Lehmann's bounds on two ¹Σ⁺ levels of LiHeH⁴⁺ (line with spacings R and 2R, R = 1.25 bohr)

Two electrons move in the continuum around fixed nuclei: Li, He and H lie on a line in that order, with spacings R and 2R, where R = 1.25. In atomic units Ĥ = h₁ + h₂ + 1/r₁₂, with h = −∇²/2 − 3/r_Li − 2/r_He − 1/r_H. Energies omit the nuclear repulsion, 6/1.25 + 2/2.5 + 3/3.75 = 6.4. The point group is C∞v, of whose rotations about the z axis only multiples of 45° are used to sort the states. In the sector ¹Σ⁺ (totally symmetric), the levels are E₀ ≤ E₁ ≤ …, with each multiplet counted once. Enclose the lowest few together.

Energy bounds are rounded outwards (lower ones and ρ down, upper ones up), and certified gaps are rounded up. The height above E₀ and its percentage come from the printed bounds.

The states of h below −0.85 are counted by the eigenvalues above 1 of its Birman–Schwinger kernel. Expanding that in 1950 Sturmians, with a bound on the rest, shows that eigenvalue number 31 is at most 0.986, so there are only 30: 10×σ + 6×π + 3×δ + φ. Gaussian orbitals |i⟩ approximate those, and 3×σ + 2×π more allow for correlation. Bounds on their residuals prove h ≥ Σ eᵢ|i⟩⟨i| − 0.85(1 − P), where P projects on all 37. These are the main ones used below, with their radius about the centre of charge, their mean inverse distance from each kind of centre (which shows where they sit) and their e:

orbital | √⟨r²⟩ | ⟨1/r_Li⟩ | ⟨1/r_He⟩ | ⟨1/r_H⟩ | e
1σ | 1.10 | 2.86 | 0.93 | 0.28 | −6.458
2σ | 0.864 | 1.08 | 2.10 | 0.38 | −4.411
3σ | 2.15 | 0.64 | 0.62 | 0.49 | −2.348
4σ | 2.3 | 0.66 | 0.54 | 0.64 | −2.184
5σ | 2.2 | 0.67 | 0.75 | 0.31 | −1.868
6σ | 2.8 | 0.48 | 0.55 | 0.82 | −1.563

Without repulsion a configuration has its bare energy, the sum of its e. A state with an electron outside P is only known to lie above −6.458 − 0.85 = −7.308, a ceiling on every bound from these orbitals. Bazley's projection restores part of the repulsion: by Cauchy–Schwarz, 1/r₁₂ is at least the operator that is (Q r₁₂ Q)⁻¹ on a set Q of configurations and 0 elsewhere, so that replacement lowers every level.

Alone in Q, a configuration is lifted by 1/⟨r₁₂⟩, which is less than its true ⟨1/r₁₂⟩, while the others stay at their bare energies. The lowest few are:

sector | configuration | bare | ⟨r₁₂⟩ | bare + 1/⟨r₁₂⟩ | ⟨1/r₁₂⟩
¹Σ⁺ | (1σ)² | −6.458 − 6.458 = −12.916 | 0.7763 | −11.63 | 1.78
¹Σ⁺ | 1σ 2σ | −6.458 − 4.411 = −10.869 | 1.209 | −10.04 | 1.15
¹Σ⁺ | (2σ)² | −4.411 − 4.411 = −8.822 | 1.083 | −7.90 | 1.30
¹Σ⁺ | 1σ 3σ | −6.458 − 2.348 = −8.806 | 2.190 | −8.35 | 0.650
¹Σ⁺ | 1σ 4σ | −6.458 − 2.184 = −8.642 | 2.441 | −8.23 | 0.601
¹Σ⁺ | 1σ 5σ | −6.458 − 1.868 = −8.326 | 1.965 | −7.82 | 0.683
¹Σ⁺ | 1σ 6σ | −6.458 − 1.563 = −8.021 | 3.147 | −7.70 | 0.472

That projection supplies a ρ ≤ Eₙ. Take the lowest n Ritz functions ψ of K correlated Gaussians, with upper bounds λ and residuals r = (Ĥ − λ)ψ. If their matrix of (Ĥ − x)(Ĥ − ρ) has k negative eigenvalues, then at least k levels lie between x and ρ, so Eₙ₋ₖ > x. That is Lehmann's bound. Even with half its kinetic energy, h is certified to stay above −12.1. So with T the electrons' kinetic energy and any s > 0, Ĥ + c ≥ (T + s)/2 for c = 24.2 + s/2. Dividing the product by Ĥ + c gives a weighted bound, in which (ρ + c)μ takes the place of ‖r‖² when x is near λ, for a certified μ ≥ 2⟨r|(T + s)⁻¹|r⟩. For comparison, "one by one" estimates the gap from applying that to single functions from the top down, each taking as its ρ the better of the result for the level above and Bazley's bound on it.

¹Σ⁺ has 13·14/2 (σ⊗σ) + 8·9/2 (π⊗π) + 3·4/2 (δ⊗δ) + 1·2/2 (φ⊗φ) = 134 configurations. With Q made from the lowest orbitals:

orbitals | size of Q | E₀ ≥ | E₁ ≥ | E₂ ≥
1 | 1 | −11.628 | −10.869 | −8.822
2 | 3 | −11.591 | −9.965 | −8.806
4 | 4 | −11.585 | −9.964 | −8.806
5 | 7 | −11.575 | −9.956 | −8.642
7 | 16 | −11.555 | −9.941 | −8.367
12 | 25 | −11.549 | −9.920 | −8.355
18 | 47 | −11.539 | −9.916 | −8.352
30 | 83 | −11.536 | −9.910 | −8.349
32 | 106 | −11.500 | −9.886 | −8.339
37 | 134 | −11.435 | −9.832 | −8.336

Take n = 2, ρ = −8.336, s = 5 and c = 26.7. In brackets is each Ritz value's gap to its weighted lower bound, with both rounded outwards:

K | λ₀ | λ₁ | seconds
8 | −11.250 (0.871) | −9.639 (2.246) | 0.4
16 | −11.307 (0.221) | −9.714 (0.770) | 0.9
32 | −11.319 (0.047) | −9.741 (0.146) | 1.9
64 | −11.3222 (0.0057) | −9.746 (0.020) | 5.5
128 | −11.32257 (0.00049) | −9.7472 (0.0019) | 15
256 | −11.322601 (0.000040) | −9.74726 (0.00016) | 52

At K = 256, the certified gaps compare with the estimates from the matrix's diagonal alone:

level | ‖r‖²/(ρ − λ) | unweighted gap | μ(ρ + c)/(ρ − λ) | weighted gap | one by one
E₀ | 0.445/2.986601 ≈ 0.15 | 0.16 | 6.29×10⁻⁶·18.364/2.986601 ≈ 3.9×10⁻⁵ | 0.000040 | 6.8×10⁻⁵
E₁ | 0.482/1.41126 ≈ 0.34 | 0.35 | 1.14×10⁻⁵·18.364/1.41126 ≈ 0.00015 | 0.00016 | 0.00015

level | leading configurations (uncertified) | best enclosure | height above E₀
E₀ | (1σ)² 93% | [−11.322641, −11.322601] | —
E₁ | 1σ 2σ 91% | [−9.74742, −9.74726] | [1.575181, 1.575381] (±0.0063%)